Casimir bounds for Cu₉Ni₇ as a 16-site fragment of the simple cubic lattice

Sites 1, 3, 5, 9, 10, 12, 13 are Ni²⁺ (s = 1); sites 2, 4, 6, 7, 8, 11, 14, 15, 16 are Cu²⁺ (s = 1/2). H = Σ J Sᵢ·Sⱼ over 23 bonds (model values, cm⁻¹):
J = 40 on 1–7, 2–3, 2–10, 3–4, 3–11, 4–12, 5–15, 6–10, 8–12, 10–11, 10–14, 11–12, 12–16
J = 20 on 6–7, 7–8, 7–11, 11–15, 14–15, 15–16
J = −8 on 1–3, 3–5, 9–10, 12–13
Bound E₀, the lowest of its 1,119,744 energies, by splitting H into solvable pieces.

Bounds are rounded outwards (lower ones down, upper ones up). Gaps, the slack and its shares come from the printed numbers.

If H is a sum of pieces, E₀ is at least the sum of their lowest eigenvalues. S(A) sums the spins on the sites A, so S(A)² = Σ s(s+1) + 2Σ Sᵢ·Sⱼ. Two such spins of sizes a and b, coupled to c (written a ⊗ b → c), have S(A)·S(B) = [c(c+1) − a(a+1) − b(b+1)]/2. Images are under the 4 symmetries generated by (2 4)(6 8)(9 13)(10 12)(14 16) and (1 5)(6 14)(7 15)(8 16).

Minimizing each bond, E₀ ≥ −4×8×1×1 − 13×40×(1/2)×(1 + 1) − 6×20×(1/2)×(1/2 + 1) = −642. That would need S₁₁·S(3,7,10,12,15) = −3×1 − 2×0.75 = −4.5, below its minimum −2.5.

A star is a site with some of its neighbours. A linear program shares the couplings among stars:
  20 S₇·S(1,6,8,11) ≥ −20×(1/2)×(5/2 + 1) = −35; likewise S₁₅·S(5,11,14,16)
  40 S₁₀·S(2,6,11,14) ≥ −40×1×(2 + 1) = −120; likewise S₁₂·S(4,8,11,16)
  40 S₃·S(2,4,11) ≥ −40×1×(3/2 + 1) = −100
  −8 S₁·S₃ ≥ −8×1×1 = −8; likewise S₃·S₅
  20 S₁·S₇ ≥ −20×(1/2)×(1 + 1) = −20; likewise S₅·S₁₅
  −8 S₉·S₁₀ ≥ −8×1×1 = −8; likewise S₁₂·S₁₃
Pairs in several pieces get their full J: 2×20 = 40 on 1–7 (and pairs equivalent by symmetry). So E₀ ≥ −2×35 − 2×120 − 100 − 2×8 − 2×20 − 2×8 = −482. Bicliques such as S(1,11)·S(3,7) gain nothing.

Any state's mean energy bounds E₀ from above. A collinear state with 3, 7, 9, 10, 12, 13, 15 down frustrates 1–3, 3–5 and gives −13×20 − 2×8 − 6×5 + 2×8 = −290. In a coupled state Sᵢ acts as gᵢS(A) (projection theorem), with g = 1 at first. Joining A to B adds the energy K times the product S(A)·S(B), where K = Σ J gᵢgⱼ over the bonds between them:
  Align S(4,8,11,16) to 2: g = 1/4.
  Align S(6,14) to 1: g = 1/2.
  Align S(9,13) to 2: g = 1/2.
  S₅ with S₁₅, 1 ⊗ 1/2 → 1/2: product (0.75 − 2 − 0.75)/2 = −1, K = 40, energy −40; g scales by (2 − 1)/0.75 = 4/3 and −1/3.
  S(4,8,11,16) with S₁₂, 2 ⊗ 1 → 1: product (2 − 6 − 2)/2 = −3, K = 4×40×(1/4) = 40, energy −120; g scales by (6 − 3)/2 = 3/2 and −1/2.
  S₁ with S₇, 1 ⊗ 1/2 → 1/2: product (0.75 − 2 − 0.75)/2 = −1, K = 40, energy −40; g scales by (2 − 1)/0.75 = 4/3 and −1/3.
  S₂ with S(4,8,11,12,16), 1/2 ⊗ 1 → 3/2: product (3.75 − 0.75 − 2)/2 = 0.5, K = 0, energy 0; g scales by (0.75 + 0.5)/3.75 = 1/3 and 2/3.
  S(1,7) with S(5,15), 1/2 ⊗ 1/2 → 1: product (2 − 0.75 − 0.75)/2 = 0.25, K = 0, energy 0; g scales by 1/2 and 1/2.
  S(2,4,8,11,12,16) with S₃, 3/2 ⊗ 1 → 1/2: product (0.75 − 3.75 − 2)/2 = −2.5, K = 40×(1/3) + 2×40×(1/4) = 100/3, energy −250/3; g scales by (3.75 − 2.5)/0.75 = 5/3 and −2/3.
  S(2,3,4,8,11,12,16) with S(6,14), 1/2 ⊗ 1 → 3/2: product (3.75 − 0.75 − 2)/2 = 0.5, K = 0, energy 0; g scales by (0.75 + 0.5)/3.75 = 1/3 and 2/3.
  S(2,3,4,6,8,11,12,14,16) with S₁₀, 3/2 ⊗ 1 → 1/2: product (0.75 − 3.75 − 2)/2 = −2.5, K = 40×(5/27) + 2×40×(1/3) + 40×(5/36) = 1070/27, energy −2675/27; g scales by (3.75 − 2.5)/0.75 = 5/3 and −2/3.
  S(1,5,7,15) with S(2,3,4,6,8,10,11,12,14,16), 1 ⊗ 1/2 → 3/2: product (3.75 − 2 − 0.75)/2 = 0.5, K = −2×8×(−10/27)×(2/3) + 2×20×(−1/6)×(5/9) + 4×20×(−1/6)×(25/108) = −230/81, energy −115/81; g scales by (2 + 0.5)/3.75 = 2/3 and 1/3.
  S(1…8,10,11,12,14,15,16) with S(9,13), 3/2 ⊗ 2 → 1/2: product (0.75 − 3.75 − 6)/2 = −4.5, K = −8×(−2/9)×(1/2) − 8×(−25/243)×(1/2) = 316/243, energy −158/27.
So E₀ ≤ −2×40 − 120 − 250/3 − 2675/27 − 115/81 − 158/27 = −31564/81, with S = 1/2.

method | certified E₀ | relative gap to −415.66
23 bonds | ≥ −642.00 | 54%
+ 134 stars | ≥ −482.00 | 16%
+ 8 bicliques | ≥ −482.00 | 16%
+ mixtures of S(A)², S(B)², S(A)·S(B) on pairs, ≤ 6 connected sites, stars or bicliques (0.5 s) | ≥ −466.75 | 12%
SDP, ⟨O†O⟩ ≥ 0 for O linear in the spins (45 moments, <0.1 s) | ≥ −727.14 | 75%
SDP, O quadratic (1788 moments, 3 s) | ≥ −421.68 | 1.4%
collinear | ≤ −290.00 | 30%
coupled | ≤ −389.67 | 6.3%
matrix-product state (80 multiplets kept, S = 1/2, 3 s) | ≤ −415.66 | 0

Uncertified ⟨Sᵢ·Sⱼ⟩, averaged over images, in the matrix-product state (coupled state in brackets): −0.241 (−0.123) on 1–3, −0.947 (−1.000) on 1–7, −0.803 (−0.729) on 2–3, −0.590 (−0.606) on 2–10, −0.670 (−0.625) on 3–11, −0.168 (−0.033) on 6–7, −0.822 (−0.792) on 6–10, −0.130 (−0.019) on 7–11, 0.658 (0.366) on 9–10, −0.561 (−0.549) on 10–11. The last split's slack, −415.66 + 482 = 66.34, divides among its pieces by how far their means in that state (from unrounded correlations) exceed their minima:
piece | mean | minimum | share with images
−8 S₁·S₃ | 1.9 | −8 | 30%
40 S₁₀·S(2,6,11,14) | −111.8 | −120 | 25%
20 S₇·S(1,6,8,11) | −28.3 | −35 | 20%
40 S₃·S(2,4,11) | −91.1 | −100 | 13%
−8 S₉·S₁₀ | −5.3 | −8 | 8%
20 S₁·S₇ | −18.9 | −20 | 3%
Rounding makes the shares total 99%.